A wire with seven sharp bends

A hard-walled strip of width 1 has mitred corners. Its centre line comes from infinity, turns 90° left at A, runs 3, turns 60° right at B, runs 3, turns 75° left at C, runs 2, turns 30° left at D, runs 2.5, turns 120° right at E, runs 4, turns 105° left at F, runs 2, turns 90° right at G, and goes on for ever. Bound the eigenvalues λₙ of −∇² below the continuum's edge π².

Bounds are rounded outwards (lower ones down, upper ones up). Gaps and binding energies come from the printed numbers.

A 60° sector of radius 2 fits into the outer corner at E, out to the inner corner. The first zero of J₃ is below 6.381, so λ₁ ≤ (6.381/2)² ≤ 10.18, too high to show binding.

Let the two leads start 1/4 beyond the first and last inner corners. Cut each lead off. A hard wall at the cut raises the levels. A Robin wall with the coefficient κ = √(t − ε), where t is that lead's threshold, can only lower any level that lies below the energy ε. With ε at the edge, finite elements (Lehmann–Goerisch from below, Ritz from above) bracket the count:

lead kept, in widths | Robin levels ≥ | hard levels ≤ | count | time
0 | 7.914, 8.351, 8.725, 9.279, 9.490, 9.983 | 7.916, 8.613, 9.480, 9.809, 10.39 | 4 to 5 | 0.9 s
1/2 | 7.914, 8.466, 8.977, 9.398, 9.491, 9.981 | 7.916, 8.548, 9.413, 9.533, 9.998 | 4 to 5 | 1.0 s
3/2 | 7.914, 8.504, 9.121, 9.491, 9.502, 9.977 | 7.916, 8.515, 9.202, 9.498, 9.648, 10.01 | 5 | 0.8 s

Putting ε at each level gives the lower bounds below, and trial tails that decay at the rate κ give the upper ones. Binding is the edge minus the upper bound.

n | κ | lower | upper | binding/edge | gap/binding
1 | 1.397 | 7.91487 | 7.91540 | 19.8% | 0.027%
2 | 1.165 | 8.5083 | 8.5100 | 13.8% | 0.13%
3 | 0.8427 | 9.15803 | 9.15889 | 7.20% | 0.12%
4 | 0.6122 | 9.49440 | 9.49457 | 3.80% | 0.045%
5 | 0.5581 | 9.55740 | 9.55780 | 3.16% | 0.13%

So exactly five levels lie below the edge. By the same method, a lone bend has its lowest level in [9.8597, 9.8599] at 30°, [9.7195, 9.7199] at 60°, [9.5159, 9.5166] at 75°, [9.1690, 9.1702] at 90°, [8.6429, 8.6454] at 105° and [7.9131, 7.9186] at 120°. So by the upper bounds λ₁ binds 1.00 times as strongly as the sharpest bend alone. The table gives the trial probabilities (uncertified).

n | AB | BC | CD | DE | EF | FG | both ends
1 | <0.1% | <0.1% | 0.2% | 49.7% | 50.0% | 0.1% | <0.1%
2 | <0.1% | <0.1% | <0.1% | 0.3% | 37.5% | 52.7% | 9.5%
3 | 50.4% | 1.8% | 0.1% | <0.1% | <0.1% | <0.1% | 47.7%
4 | 3.7% | 50.8% | 40.5% | 2.7% | 0.4% | 0.1% | 1.8%
5 | <0.1% | 0.3% | 0.2% | 0.2% | 18.4% | 25.3% | 55.6%